Anderson's cluster bound for the transverse-field Ising model on the infinite diamond lattice

Each site is bonded to its four nearest neighbours. With Pauli matrices, H = Σ J ZᵢZⱼ − Σ h Xᵢ. Enclose the ground-state energy per site, e₀, for
  (a) J = −1; h = 1
  (b) J = −1; h = 3

Bounds are rounded outwards (lower ones down, upper ones up). Percentages come from the rounded numbers as printed.

(a) The lattice contains a hexagon, with bonds 1–2, 1–6, 2–3, 3–4, 4–5, 5–6. Let K be the same model on this cluster, with J = −2; h = 1. Its couplings total ΣJ = −12, Σh = 6, which is what H has for 6 sites, counting half of each bond at a site. The lattice's symmetries reach every site and every bond, so all copies of K add up to a multiple of H. Hence e₀ is at least K's lowest level divided by that number of sites.

No off-diagonal element is positive, so by Perron–Frobenius some ground state is nonnegative and has every symmetry. Up to the site permutations (1 2 3 4 5 6) and (1 3)(4 6), and flipping all spins, the amplitudes (with their weights) are ψ₁ on ↑↑↑↑↑↑ (2), ψ₂ on ↓↑↑↑↑↑ (12), ψ₃ on ↓↓↑↑↑↑ (12), ψ₄ on ↓↑↓↑↑↑ (12), ψ₅ on ↓↑↑↓↑↑ (6), ψ₆ on ↓↓↓↑↑↑ (6), ψ₇ on ↓↓↑↓↑↑ (12), ψ₈ on ↓↑↓↑↓↑ (2). The weight w counts the configurations that share an amplitude. K is symmetric for the squared norm Σ wψ², and ⟨K⟩ = Σ wψ(Kψ)/Σ wψ². On the amplitudes, K acts as
  (Kψ)₁ = −12ψ₁ − 6ψ₂
  (Kψ)₂ = −ψ₁ − 4ψ₂ − 2ψ₃ − 2ψ₄ − ψ₅
  (Kψ)₃ = −2ψ₂ − 4ψ₃ − 2ψ₆ − 2ψ₇
  (Kψ)₄ = −2ψ₂ + 4ψ₄ − ψ₆ − 2ψ₇ − ψ₈
  (Kψ)₅ = −2ψ₂ + 4ψ₅ − 4ψ₇
  (Kψ)₆ = −4ψ₃ − 2ψ₄ − 4ψ₆
  (Kψ)₇ = −2ψ₃ − 2ψ₄ − 2ψ₅ + 4ψ₇
  (Kψ)₈ = −6ψ₄ + 12ψ₈
For any positive ψ, the lowest level is a weighted average of the entry-by-entry ratios Kψ/ψ, as the overlap of ψ with that nonnegative ground state shows. So the least ratio is a lower bound (Barta). ψ = (99, 13, 4, 2, 2, 3, 1, 1) gives Kψ = (−1266, −165, −50, −24, −22, −32, −12, 0), so e₀ ≥ (−422/33)/6 = −211/99 ≥ −2.1314.

For an upper bound, give every site the unnormalized amplitudes (8, 1) on ↑, ↓, with ⟨Z⟩ = 63/65 and ⟨X⟩ = 16/65. With 2 bonds per site, e₀ ≤ −2·(63/65)·(63/65) − 16/65 = −8978/4225 ≤ −2.1249.

Hence −2.1314 ≤ e₀ ≤ −2.1249, a gap of 0.31% of the trial energy's depth below the spectrum's mean (at 0).

(b) The lattice contains a hexagon, with bonds 1–2, 1–6, 2–3, 3–4, 4–5, 5–6. Let K be the same model on this cluster, with J = −2; h = 3. Its couplings total ΣJ = −12, Σh = 18, which is what H has for 6 sites.

Now
  (Kψ)₁ = −12ψ₁ − 18ψ₂
  (Kψ)₂ = −3ψ₁ − 4ψ₂ − 6ψ₃ − 6ψ₄ − 3ψ₅
  (Kψ)₃ = −6ψ₂ − 4ψ₃ − 6ψ₆ − 6ψ₇
  (Kψ)₄ = −6ψ₂ + 4ψ₄ − 3ψ₆ − 6ψ₇ − 3ψ₈
  (Kψ)₅ = −6ψ₂ + 4ψ₅ − 12ψ₇
  (Kψ)₆ = −12ψ₃ − 6ψ₄ − 4ψ₆
  (Kψ)₇ = −6ψ₃ − 6ψ₄ − 6ψ₅ + 4ψ₇
  (Kψ)₈ = −18ψ₄ + 12ψ₈
ψ = (97, 44, 37, 22, 21, 36, 20, 13) gives Kψ = (−1956, −884, −748, −443, −420, −720, −400, −240), so e₀ ≥ (−748/37)/6 = −374/111 ≥ −3.3694.

For an upper bound, give every site the unnormalized amplitudes (9, 4) on ↑, ↓, with ⟨Z⟩ = 65/97 and ⟨X⟩ = 72/97. With 2 bonds per site, e₀ ≤ −2·(65/97)·(65/97) − 3·(72/97) ≤ −3.1248.

Hence −3.3694 ≤ e₀ ≤ −3.1248, a gap of 7.8% of the trial energy's depth below the spectrum's mean (at 0).